Quantum bond vibrations in a C₁₈H₁₂ skeleton with one five-membered ring, two six-membered rings and one seven-membered ring

In a Su–Schrieffer–Heeger model without Coulomb terms, 18 π electrons in all, each of spin ½, move on 18 carbon atoms, bonded along 1–2–3–4–5–1, 3–9–10–11–12–13–14–8–9, 4–6–7–8, 10–18–17–16–15–11. The one-electron matrix h has −t on each of the 21 bonds, and each t is the coordinate of its own untruncated oscillator, with the potential (t − 1)²/κ and the quantum ω. In units of an unstrained bond's hopping, κ = 1 and ω = 0.1. Enclose the ground energy E, counted from the free oscillators' zero-point energy.

Bounds are rounded outwards (lower ones down, upper ones up), and both terms of a bond's energy are rounded so as to lower it. The tables' gaps come from the printed numbers.

At t = 1, det(x + h) = x¹⁸ − 21x¹⁶ + 180x¹⁴ − 2x¹³ − 820x¹² + 26x¹¹ + 2165x¹⁰ − 128x⁹ − 3381x⁸ + 302x⁷ + 3042x⁶ − 354x⁵ − 1451x⁴ + 188x³ + 303x² − 32x − 17. The occupied Hückel levels are −2.502, −2.151, −1.801, −1.492, −1.368, −1.117, −0.890, −0.688, −0.380, which before rounding give −24.780. A Lewis structure that doubles 1–2, 3–9, 4–5, 6–7, 8–14, 10–18, 11–15, 12–13, 16–17, at t = 2, gives E ≤ −9·3 = −27.

At any geometry the electrons' energy is at least −tr|X|, with X = h − μ, and tr|X| ≤ tr(A + XA⁻¹X)/2 for every matrix A > 0. That is quadratic in the t's, so H lies above a set of softened harmonic oscillators. For μ = 0 and a diagonal A, each atom adds −A/2. A bond gains −ct², with c the mean of 1/A on its two atoms, and its ground energy is −c/(1 − κc) + (ω/2)(√(1 − κc) − 1).
A = 2.5, as in McClelland's bound, gives E ≥ −18·1.25 − 21(0.6667 + 0.0113) = −36.738. Better, take A = 2.4 on the twelve atoms with two bonds and 2.8 on the six atoms with three bonds:
eight bonds of type 2–2: c = 5/12, 1 − κc = 7/12, energy −0.7143 − 0.0119
eight bonds of type 2–3: c = 65/168, 1 − κc = 103/168, energy −0.6311 − 0.0109
five bonds of type 3–3: c = 5/14, 1 − κc = 9/14, energy −0.5556 − 0.01
So E ≥ −(12·2.4 + 6·2.8)/2 − 8·0.7262 − 8·0.642 − 5·0.5656 = −36.5736.

From above, relaxing the bonds to t = 1 + κp, with p the bond order, moves the levels to −3.88, −3.42, −2.90, −2.41, −2.22, −1.78, −1.49, −1.05, −0.71, at an elastic cost of 7.499. From the unrounded levels, that determinant gives E ≤ −32.244, and mixing in states with one phonon and one electron–hole pair gives E ≤ −32.333 (40 ms). The unrounded levels' HOMO–LUMO gap goes from 0.602 to 1.110. The tables give upper minus lower bound relative to the upper bound's gain over Hückel, here 7.553. The choice A = |X|, with μ at the Fermi level, makes the inequality exact at one geometry. At the relaxed one its diagonal is 2.16, 2.02, 2.39, 2.40, 2.00, 2.14, 2.13, 2.43, 2.32, 2.41, 2.45, 2.01, 2.19, 2.00, 2.14, 2.20, 2.18, 2.16. The first two rows are worked above, and each later bound is a separate certificate with a full matrix A.
A | E ≥ | gap
a number | −36.738 | 58%
by number of bonds | −36.5736 | 56%
|X| with every t ≈ 1.59 | no bound: the oscillators are unstable | undefined
|X| at the relaxed geometry | −32.689 | 4.7%
optimized (60 ms) | −32.662 | 4.4%

At the relaxed geometry the comparison potential touches the true one and is convex, so for classical nuclei that geometry is the global minimum (to 10⁻⁶ in energy). The optimized A leaves frequencies of 0.34 to 0.80 times ω. Against the determinant it loses 0.418, 4.1% of that in the potential's minimum and 95.9% in zero-point energy, while the phonon admixture gains 0.089. Uncertified:
bonds | Hückel p | relaxed t | mean t in the lower bound
1–2 | 0.67 | 1.70 | 1.68
1–5 | 0.64 | 1.61 | 1.62
2–3 | 0.57 | 1.55 | 1.54
3–4 | 0.48 | 1.47 | 1.47
3–9 | 0.53 | 1.55 | 1.54
4–5 | 0.59 | 1.64 | 1.60
4–6 | 0.52 | 1.46 | 1.48
6–7 | 0.75 | 1.81 | 1.78
7–8 | 0.52 | 1.46 | 1.47
8–9 | 0.51 | 1.50 | 1.50
8–14 | 0.58 | 1.62 | 1.59
9–10 | 0.49 | 1.47 | 1.46
10–11 | 0.51 | 1.54 | 1.53
10–18 | 0.58 | 1.57 | 1.57
11–12 | 0.54 | 1.51 | 1.51
11–15 | 0.56 | 1.55 | 1.55
12–13 | 0.67 | 1.71 | 1.69
13–14 | 0.64 | 1.60 | 1.61
15–16 | 0.71 | 1.74 | 1.72
16–17 | 0.61 | 1.57 | 1.58
17–18 | 0.71 | 1.73 | 1.72

one change | range of relaxed t | E ≥, relaxed A | E ≥, optimized A | E ≤ | gap
ω = 0.03 | as above | −32.378 | −32.375 | −32.272 | 1.4%
ω = 0.3 | as above | −33.575 | −33.419 | −32.485 | 12%
ω = 0.5 | as above | −34.461 | −34.118 | −32.614 | 19%
ω = 1 | as above | −36.677 | −35.714 | −32.870 | 35%
κ = 0.1 | 1.05 to 1.08 | −25.577 | −25.577 | −25.537 | 5.3%
κ = 0.2 | 1.10 to 1.15 | −26.372 | −26.371 | −26.293 | 5.2%
κ = 0.3 | 1.14 to 1.23 | −27.164 | −27.162 | −27.049 | 5.0%
κ = 1.2 | 1.53 to 1.99 | unstable | −34.233 | −33.845 | 4.3%
κ = 1.5 | 1.61 to 2.28 | unstable | −36.606 | −36.121 | 4.3%